Random pinning in a harmonic two-sublattice bcc lattice: the zero-point energy

Atoms of mass 1 (A) and 2 (B) on the infinite two-sublattice bcc lattice (A sites at the corners of cubes and B sites at their centres) have one displacement x each. An A site (1/2 of all) has 8 neighbours, and a B site has 8 neighbours. A bond costs ½K(x_i − x_j)², with K = 1, and each site has a tether x². Independently, with probability 1/2, each tether has its stiffness multiplied by 9.
Bound the quantum ground-state energy per atom, e, with ħ = 1.

Bounds and ranges, including those in percent, are rounded outwards (lower ends down, upper ends up). Gaps and other percentages come from the printed bounds.

Let ξ = 1 or 9 be the factor on a tether's stiffness, so that ξ_k = ⟨ξᵏ⟩ = 5, 41, 365, 3281. With D the force-constant matrix in mass-weighted coordinates, e = ½ tr √D per atom. This is 1.335086 to 1.335087 if every ξ = 1, and 2.172978 to 2.172979 if every ξ = 9. It is jointly concave in the ξ's and, as a trace norm, jointly convex in their square roots. By Jensen's inequality, the uniform crystal with ξ = 5 gives e ≤ 1.806, and that with ξ = 4 = ⟨√ξ⟩² gives e ≥ 1.700. Raising one ξ lowers D^(−1/2), and with it the slope of e in any other, so e is also concave in the probability. Two pure domains thus give e ≥ 1/2 × 1.335086 + 1/2 × 2.172978 ≥ 1.754.

At most μ₀ = 1 mode per atom can have ω > 0. The moments μ_k = tr Dᵏ per atom are sums over closed walks on the atoms. Staying has the weight (8 + 2ξ)/m on A and (8 + 2ξ)/m on B, and stepping along a bond −K/m. Using one tether j times brings a factor ξ_j:
μ₁ = 6 + (3/2)ξ₁ = 27/2
μ₂ = 44 + 20ξ₁ + (5/2)ξ₂ = 493/2
μ₃ = 360 + 234ξ₁ + 54ξ₂ + (9/2)ξ₃ = 10773/2
μ₄ = 3126 + 2624ξ₁ + 856ξ₂ + 16ξ₁² + 136ξ₃ + (17/2)ξ₄ = 258541/2

Now 2e sums ω over the modes, and μ_k sums ω²ᵏ. By Hölder's inequality, e ≤ ½√(μ₀μ₁) ≤ 1.8372 and e ≥ ½√(μ₁³/μ₂) ≥ 1.5796. Polynomials that are nonnegative for ω ≥ 0 and have no odd power beyond ω, summed over the modes, do better:
(ω − 3)²(ω − 5)²(ω² + 16ω + 79) = ω⁶ − 83ω⁴ + 3811ω² − 15360ω + 17775 ≥ 0, so 30720e ≤ 17775μ₀ + 3811μ₁ − 83μ₂ + μ₃, or e ≤ 1.7628.
ω(ω − 3)²(ω − 5)²(79ω³ + 1264ω² + 7201ω + 15360) = 79ω⁸ − 5597ω⁶ + 145549ω⁴ − 2066175ω² + 3456000ω ≥ 0, so 6912000e ≥ 2066175μ₁ − 145549μ₂ + 5597μ₃ − 79μ₄, or e ≥ 1.7290.

Such polynomials with n double roots need the moments up to μ_2n, and the best roots are Gauss nodes. The moments are exact, from an expansion in the fluctuations of ξ with the listed number of terms.
n | μ_2n/μ_(2n−1) | terms | e ≥ | e ≤ | gap/upper bound | seconds from n − 1 to n
2 | 24.0 | 104 | 1.729 | 1.762 | 1.9% | 0.003
3 | 25.7 | 464 | 1.75282 | 1.75563 | 0.16% | 0.005
4 | 26.1 | 2008 | 1.75486 | 1.75538 | 0.030% | 0.01
5 | 26.2 | 8520 | 1.755255 | 1.755356 | 0.0058% | 0.04
6 | 26.3 | 35572 | 1.755325 | 1.755346 | 0.0012% | 0.2
7 | 26.3 | 146920 | 1.755342 | 1.755346 | 0.00023% | 0.9
In all, 1.755342 ≤ e ≤ 1.755346.

The random mixture lies 0.074% to 0.075% above two pure domains. At other probabilities, with n = 8:
probability | μ₁ | μ₂ | e ≥ | e ≤ | excess over domains
0.1 | 8.7 | 102.5 | 1.419381 | 1.419387 | 0.035% to 0.037%
0.25 | 10.5 | 156.5 | 1.545586 | 1.545591 | 0.066% to 0.067%
0.75 | 16.5 | 336.5 | 1.964452 | 1.964453 | 0.048% to 0.049%
0.9 | 18.3 | 390.5 | 2.089634 | 2.089635 | 0.021% to 0.022%